The ⁵G terms of f⁸ with a reversed quadrupole force: a test of Hund's first rule by pair counting

Eight electrons occupy the 14 states of one l = 3 shell, without spin–orbit coupling. They interact with the Slater–Condon parameters F₂ = −5, F₄ = 9 and F₆ = 1 (F₂ = F²/225, F₄ = F⁴/1089, F₆ = F⁶/7361.64, and F⁰ is dropped). Bound E, the lowest of the three ⁵G terms, and compare it with the term that Hund's rules pick.

Bounds are rounded outwards (lower ones down, upper ones up), and the certificate's collected terms down. Gaps and percentages come from the printed numbers.

H = Σ V_λ n_λ, where n_λ counts the pairs of orbital angular momentum λ, and the V_λ for λ = 0, 1, … are
¹S: 60 F₂ + 198 F₄ + 1716 F₆ = 3198
³P: 45 F₂ + 33 F₄ − 1287 F₆ = −1215
¹D: 19 F₂ − 99 F₄ + 715 F₆ = −271
³F: −10 F₂ − 33 F₄ − 286 F₆ = −533
¹G: −30 F₂ + 97 F₄ + 78 F₆ = 1101
³H: −25 F₂ − 51 F₄ − 13 F₆ = −347
¹I: 25 F₂ + 9 F₄ + F₆ = −43
Hund's term ⁷F occurs once and contains the determinant with m = 3, …, −3 up and m = 3 down. That has n₀ = 1/7, n₁ = 24/7, n₂ = 5/7, n₃ = 8, n₄ = 9/7, n₅ = 88/7 and n₆ = 13/7, so E(⁷F) = −11193.

Minimizing ⟨H⟩ over mean n_λ ≥ 0, under conditions that every state obeys, bounds E from below. Of the 28 pairs, spin 2 makes Y = n₁ + n₃ + n₅ = S(S + 1)/2 + 3·8·6/8 = 21 triplets. L = 4 fixes X = 2 n₁ + 6 n₂ + 12 n₃ + 20 n₄ + 30 n₅ + 42 n₆ at 20 + 8·6·12 = 596. So E ≥ −17756, at n₁ = 82/7, n₅ = 65/7 and n₆ = 7. The squares of the charge and spin multipoles of rank k ≤ 6 can't be negative: G_k = 8 + 2 Σ R_k n_λ ≥ 0 and G′_k = 24 + 2 (Σ_(λ odd) − 3 Σ_(λ even)) R_k n_λ ≥ 0, with the 6j symbol R_k = 7(−1)^λ{3 3 λ; 3 3 k}. The six holes form pairs too. In a channel of w = 2λ + 1 (singlet) or 3(2λ + 1) (triplet) states, reordering the operators counts h_λ = n_λ + w(1 − 2·8/14) ≥ 0 of them, so n₀ ≥ 1/7, n₁ ≥ 9/7, n₂ ≥ 5/7, n₃ ≥ 3, n₄ ≥ 9/7, n₅ ≥ 33/7 and n₆ ≥ 13/7. With v particles unpaired (the seniority), the quasi-spin Casimir gives n₀ = (8 − v)(8 − v)/28. The levels divide into 1 with v = 4 and 2 with v = 6, so n₀ ≤ 4/7.

Each step imposes the violated condition that raises the bound most. Only the closest runners-up are named, and bounds come from the unrounded minima.
1. G₆ = 8 + (1716 n₀ − 1287 n₁ + 715 n₂ − 286 n₃ + 78 n₄ − 13 n₅ + n₆)/858 is −9.70 there. Imposing G₆ ≥ 0 gives E ≥ −14613, at n₁ ≈ 7.16, n₂ ≈ 3.54, n₅ ≈ 13.84 and n₆ ≈ 3.46. In its place, n₄ ≥ 9/7 would give −15409, G₃ (which was −11) would give −15772 and G′₁ (which was −24) would give −15956.
2. Imposing n₄ ≥ 9/7 gives E ≥ −12789, at n₁ ≈ 6.91, n₂ ≈ 2.95, n₄ = 9/7, n₅ ≈ 14.09 and n₆ ≈ 2.76. In its place, G₃ (which was −11) would give −13728, n₃ ≥ 3 would give −14115 and n₀ ≥ 1/7 would give −14160.
3. G₃ = 8 − (6 n₀ + 3 n₁ − n₂ − 3 n₃ − n₄ + 3 n₅ − n₆)/3 is −10.7 there. Imposing G₃ ≥ 0 gives E ≥ −11904, at n₁ ≈ 5.07, n₂ ≈ 1.71, n₃ = 16/3, n₄ = 9/7, n₅ ≈ 10.59 and n₆ ≈ 4.00. In its place, n₃ ≥ 3 would give −12291.
4. Imposing n₀ ≥ 1/7 gives E ≥ −11423, at n₀ = 1/7, n₁ ≈ 5.09, n₂ ≈ 1.45, n₃ = 11/2, n₄ = 9/7, n₅ ≈ 10.41 and n₆ ≈ 4.12.
Now all 19 hold. For a certificate, subtract the conditions with rounded multipliers, collect terms, and give all 28 pairs the lowest coefficient:
H ≥ H − 323.94 G₆ − 1419 h₄ − 82.929 G₃ − 3367.5 h₀ + 22.286 (Y − 21) − 13.821 (X − 596)
≥ 6819.85 − 651.53 n₀ − 651.52 n₁ − 651.52 n₂ − 651.52 n₃ − 651.52 n₄ − 651.51 n₅ − 651.51 n₆
≥ 6819.85 − 28·651.53 ≥ −11423.

The best ⁵G vector in 9 determinants, with n_λ ≈ 0.17, 3.67, 1.75, 6.65, 1.61, 10.68, 3.47, gives E ≤ −10030. Its excess of 1393 over −11423 comes from the certificate's terms (multiplier times value in the unrounded state), led by 323.94·2.06 for G₆ (48%), 1419·0.322 for h₄ (33%), 82.929·2.25 for G₃ (13%) and 3367.5·0.0238 for h₀ (6%). The linear program (3 ms) leaves a gap of 120% of 1163, that vector's distance to ⁷F. For O cubic in the fermion operators, O†O + OO† ≥ 0 has no three-body part. These T1 and T2 conditions (0.1 s) raise the bound to −10858 (gap 71%).
So 335 ≤ E − E(⁷F) ≤ 1163, with the lower bound from the run with T1 and T2, whose own certificate isn't printed. The ⁵G terms obey Hund's first rule, though the linear program alone can't show it.

Lower and upper bounds on the lowest term of each of these types, measured from ⁷F:
term | how many | linear program | + T1, T2 | at most
⁵S | 1 | 937 | 1384 | 3732
⁵P | 1 | −479 | −50 | 2261
⁵D | 3 | −423 | 7 | 982
⁵F | 2 | −341 | 117 | 2573
⁵G | 3 | −230 | 335 | 1163
⁵H | 2 | −92 | 657 | 1772
⁵I | 2 | 74 | 1045 | 2527
⁵K | 1 | 328 | 1500 | 2258
⁵L | 1 | 726 | 2024 | 3090